Ground-state bootstrap of a soft mode with three components

On the whole of ℝ³, with ħ = 1, H = ½(p_x² + p_y² + p_z²) + V and
  V = (x² + y² + z²) + 0.5(x² + y² + z²)².
Bound the ground energy E₀ on both sides.

Bounds, including derived ones, are rounded outwards (lower ones down, upper ones up). Widths and growth factors come from the printed numbers, and keep two significant digits.

Expanded, V = 0.5x⁴ + x²y² + x²z² + 0.5y⁴ + y²z² + 0.5z⁴ + x² + y² + z². The ground state is invariant under z → −z, y → −y, x → −x, (y, z) → (z, y) and (x, y) → (y, x). The partial derivatives of V are
  V_x = 2x³ + 2xy² + 2xz² + 2x
  V_y = 2x²y + 2y³ + 2yz² + 2y
  V_z = 2x²z + 2y²z + 2z³ + 2z
Stationarity, ⟨[H, O]⟩ = 0, gives
  O = xp_x: ⟨p_x²⟩ = 2⟨x⁴⟩ + 2⟨x²y²⟩ + 2⟨x²z²⟩ + 2⟨x²⟩
So E₀ = ⟨ε⟩, with ε = 1.5x⁴ + 3x²y² + 3x²z² + 1.5y⁴ + 3y²z² + 1.5z⁴ + 2x² + 2y² + 2z².

Every state has ⟨O†O⟩ ≥ 0, and the ground state also has ⟨O†[H, O]⟩ ≥ 0, as O cannot lower its energy. For O = ∂_x + W, with a polynomial W, these are ⟨P⟩ ≥ 0 and ⟨N⟩ ≥ 0, where
  P = xV_x + W² − W_x, N = ½V_xx − 2WV_x + 0.5|∇W|², and likewise in the other variables.

From below:
  O = ∂_x + 1.9x: P₁ = 2x⁴ + 2x²y² + 2x²z² + 5.61x² − 1.9
  O = ∂_y + 1.9y: P₂ = 2x²y² + 2y⁴ + 2y²z² + 5.61y² − 1.9
  O = ∂_z + 1.9z: P₃ = 2x²z² + 2y²z² + 2z⁴ + 5.61z² − 1.9
  ε − 0.5P₁ − 0.5P₂ − 0.5P₃ = 0.5x⁴ + x²y² + x²z² + 0.5y⁴ + y²z² + 0.5z⁴ − 0.805x² − 0.805y² − 0.805z² + 2.85
This equals 2.52 + vᵀGv, where the positive pivots of G's Gaussian elimination show that it is a sum of squares:
  v = (x² + y² + z², 1), G = [0.5, −0.4025; −0.4025, 0.33], pivots ≈ 0.50, 0.0060
Hence E₀ ≥ 2.52.

From above:
  O = ∂_x + 2.2x: N₄ = −8.8x⁴ − 8.8x²y² − 8.8x²z² − 5.8x² + y² + z² + 3.42
  O = ∂_y + 2.2y: N₅ = −8.8x²y² − 8.8y⁴ − 8.8y²z² + x² − 5.8y² + z² + 3.42
  O = ∂_z + 2.2z: N₆ = −8.8x²z² − 8.8y²z² − 8.8z⁴ + x² + y² − 5.8z² + 3.42
  −ε − 0.24N₄ − 0.24N₅ − 0.24N₆ = 0.612x⁴ + 1.224x²y² + 1.224x²z² + 0.612y⁴ + 1.224y²z² + 0.612z⁴ − 1.088x² − 1.088y² − 1.088z² − 2.4624
This equals −2.96 + vᵀGv:
  v = (x² + y² + z², 1), G = [0.612, −0.544; −0.544, 0.4976], pivots ≈ 0.61, 0.014
Hence E₀ ≤ 2.96.

Give weight 1 to x, y and z and weight 2 to each momentum. Both conditions, for all O up to a total weight, and stationarity, for products of two such O, form a semidefinite program in the moments. Its least and greatest ⟨H⟩ bound E₀, and its duals are checked exactly. The width between the bounds is relative to the zero-point energy, E₀ − min V ≈ 2.70.

constraints | free moments | lower | upper | width | seconds
⟨V⟩ with position moments only | 3 | 0 | none | — | 0.02
weight 2, without ⟨O†[H, O]⟩ ≥ 0 | 3 | 2.52 | none | — | 0.03
weight 2 (13 operators) | 3 | 2.52 | 2.95 | 0.16 | 0.06
weight 3 (32 operators) | 7 | 2.70430 | 2.720 | 0.0058 | 0.1
weight 4 (71 operators) | 13 | 2.70491397 | 2.705004 | 3.3×10⁻⁵ | 0.2
weight 5 (140 operators) | 22 | 2.70491402 | 2.70491404 | 7.4×10⁻⁹ | 0.5

Trial states give E₀ ≤ 2.7086 (Hartree product) and E₀ ≤ 2.70491403 (24 oscillator states a variable). The bootstrap's upper bound passes the first at weight 4.

With constraints left out at weight 4, each bound's distance from the opposite end of the best interval, [2.70491402, 2.70491403], grows by the factor in brackets:

restriction | lower | upper
no product of two momenta | 2.704900 (×230) | 2.705004 (×1.0)
no O above weight 2 mixes variables | 2.6951 (×1.6×10⁵) | 2.735 (×330)
no O above weight 2 mixes three variables | 2.7049125 (×26) | 2.705004 (×1.0)
⟨O†[H, O]⟩ ≥ 0 only to weight 3, stationarity kept | 2.70430 (×10000) | 2.720 (×170)
⟨O†O⟩ only to weight 3 | 2.70458 (×5600) | 2.7067 (×20)

The same constraints bound other means. The further columns are uncertified.

mean of | certified at weight 4 | a loose optimum at weight 2, without ⟨O†[H, O]⟩ ≥ 0 | Hartree product state
x² | [0.24126, 0.24133] | 0.26 | 0.24
x²y² | [0.05586, 0.05589] | 0.023 | 0.058
x⁴ | [0.16759, 0.16766] | 0.16 | 0.17
p_x² | [1.04130, 1.04138] | 0.95 | 1.04

O = x − 0.04x³ − 0.04xy² − 0.04xz² has zero mean, ⟨O[H, O]⟩ ≤ 0.4543 and ⟨O²⟩ ≥ 0.2196, so E₁ − E₀ ≤ 2.069 (diagonalization gives 2.068). The variance of x is at least 0.241, so the dipole sum rule makes its polarizability at least 4 × 0.241² ≥ 0.232. The harmonic approximation min V + ½Σω, with min V ≈ 0 and ω ≈ 1.41, 1.41, 1.41, gives 2.115, which is provably too low.